16 + 4 unequal charges on the sphere S² with the inverse-cube repulsion 1/r³

20 classical particles lie on the unit sphere in ℝ³: 16 of kind A with charge q = 1 and 4 of kind B with charge q = 6. A pair at chord distance r has the energy qq′ times 1/r³. Enclose the lowest total energy E₀.

Bounds are rounded outwards (lower ones down, upper ones up). Unless stated otherwise, gaps come from the printed bounds, and shares of the gap are rounded so that they add up.

With t = x·y = 1 − r²/2, two unit charges have f(t) = 1/(2 − 2t)^(3/2). The zonal polynomials of S² are P₁ = t, P₂ = (3t² − 1)/2, P₃ = (5t³ − 3t)/2, P₄ = (35t⁴ − 30t² + 3)/8, … By the addition theorem, Σ_ij z_i z_j P_k(t_ij) ≥ 0 for any weights z.

First take z = q. Then any h = Σ c_k P_k ≤ f with c₁, c₂, … ≥ 0 gives E₀ ≥ [1600c₀ − 160h(1)]/2, as Σq = 40 and Σq² = 160. That is the Delsarte–Yudin problem for M = 10 equal particles. If their low multipoles vanished, a particle's partners would have Σ t^j = M⟨t^j⟩ − 1, with the uniform average ⟨t^j⟩, that is −1, 2.3333, −1, 1, −1, … The best h of degree m touches f at the nodes t of their Gauss or Radau rule, with weights w, and proves 80 Σ w f. The table uses the unrounded t and w.
m | t (w) | f(t) | lower bound
1 | −1/9 (9) | 0.3019 | 217
2 | −1 (2.14), 1/6 (6.86) | 0.1250, 0.4648 | 276
3 | −2/3 (4), 1/3 (5) | 0.1643, 0.6495 | 312.3
4 | −1 (0.56), −0.558 (3.79), 0.358 (4.66) | 0.1250, 0.1818, 0.6877 | 316.9

A single h touches f at the same t for all pairs, whatever their charges. Instead give pairs of the kinds a and b their own h_ab = c_ab + Σ G_k[a, b] P_k ≤ f. If the matrices G_k are positive semidefinite, each multipole term T_k = ½ Σ_ij q_i q_j G_k[a_i, a_j] P_k(t_ij) is nonnegative, and E is a constant plus Σ_pairs qq′(f − h_ab) + Σ T_k. A certificate of degree 4, checked in interval arithmetic, is
h_AA = 0.9059 + 1.941 P₁ + 1.965 P₂ + 1.512 P₃ + 0.707 P₄
h_AB = 0.7609 + 1.26 P₁ + 0.994 P₂ + 0.525 P₃ + 0.155 P₄
h_BB = 0.5919 + 0.818 P₁ + 0.503 P₂ + 0.186 P₃ + 0.034 P₄
The G_k pass an exact positivity test, with determinants 0.00014, 0.00036, 0.0056, 1.3×10⁻⁵. The constant is qq′c_ab for each pair, less ½q² Σ_k G_k[a, a] for each particle:
E₀ ≥ 120 × 0.9059 + 384 × 0.7609 + 216 × 0.5919 − 8 × 6.125 − 72 × 1.541 = 368.792.

Semidefinite programs give the best certificates. The middle columns are the dual optimum's nearest shell with at least 0.05 partners, as t (partners), and are uncertified.
degree | A around A | A around B | B around B | lower bound | seconds
1 | 0.037 (15) | −0.088 (16) | −0.228 (3) | 220 | 0.05
2 | 0.368 (10.23) | 0.199 (13.34) | −0.016 (2.03) | 287 | 0.08
4 | 0.681 (5.85) | 0.442 (7.82) | 0.062 (1.92) | 369.0 | 0.1
5 | 0.736 (4.3) | 0.47 (8.07) | −0.007 (1.8) | 384.5 | 0.1
7 | 0.753 (3.16) | 0.533 (7.51) | −0.333 (3) | 395.67 | 0.2
12 | 0.755 (3.08) | 0.542 (7.18) | −0.328 (2.96) | 396.93 | 0.4
20 | 0.754 (3.09) | 0.543 (7.15) | −0.311 (2.24) | 396.97 | 0.8

The best of 800 numerical descents (point group Cs) has its nearest pairs in these ranges (up to four in a row).
pairs | t (partners) | energy of all such pairs
A around A | 0.79 to 0.65 (3.13), 0.32 to 0.14 (2.88), 0.05 to 0.02 (0.75), −0.04 (0.25) | 102.040
A around B | 0.6 to 0.46 (7.25), 0.1 to 0.02 (2.25), −0.06 to −0.08 (1), −0.18 (0.5) | 247.084
B around B | −0.2 (1), −0.29 (0.5), −0.4 to −0.43 (1.5) | 50.610
So 396.97 ≤ E₀ ≤ 399.74. Relative to the upper bound, the gap is 21% with a single h of degree 4, and with matrices 45% at degree 1, 28% at 2, 7.7% at 4, 3.8% at 5, 1.0% at 7, 0.70% at 12 and 0.69% at 20.

From unrounded values, the last gap comes from f − h on AB pairs (26%), f − h on AA pairs (20%), T₇ (10%), T₈ (10%) and other terms, each no larger (34% in all). In the degree-20 certificate, the top eigenvectors of G₁, G₂, …, times the charges, weight a B 3.32, 2.56, 1.77, 0.95, 0.15, −0.65, −1.39, −2.43 times as much as an A, against the charge ratio 6.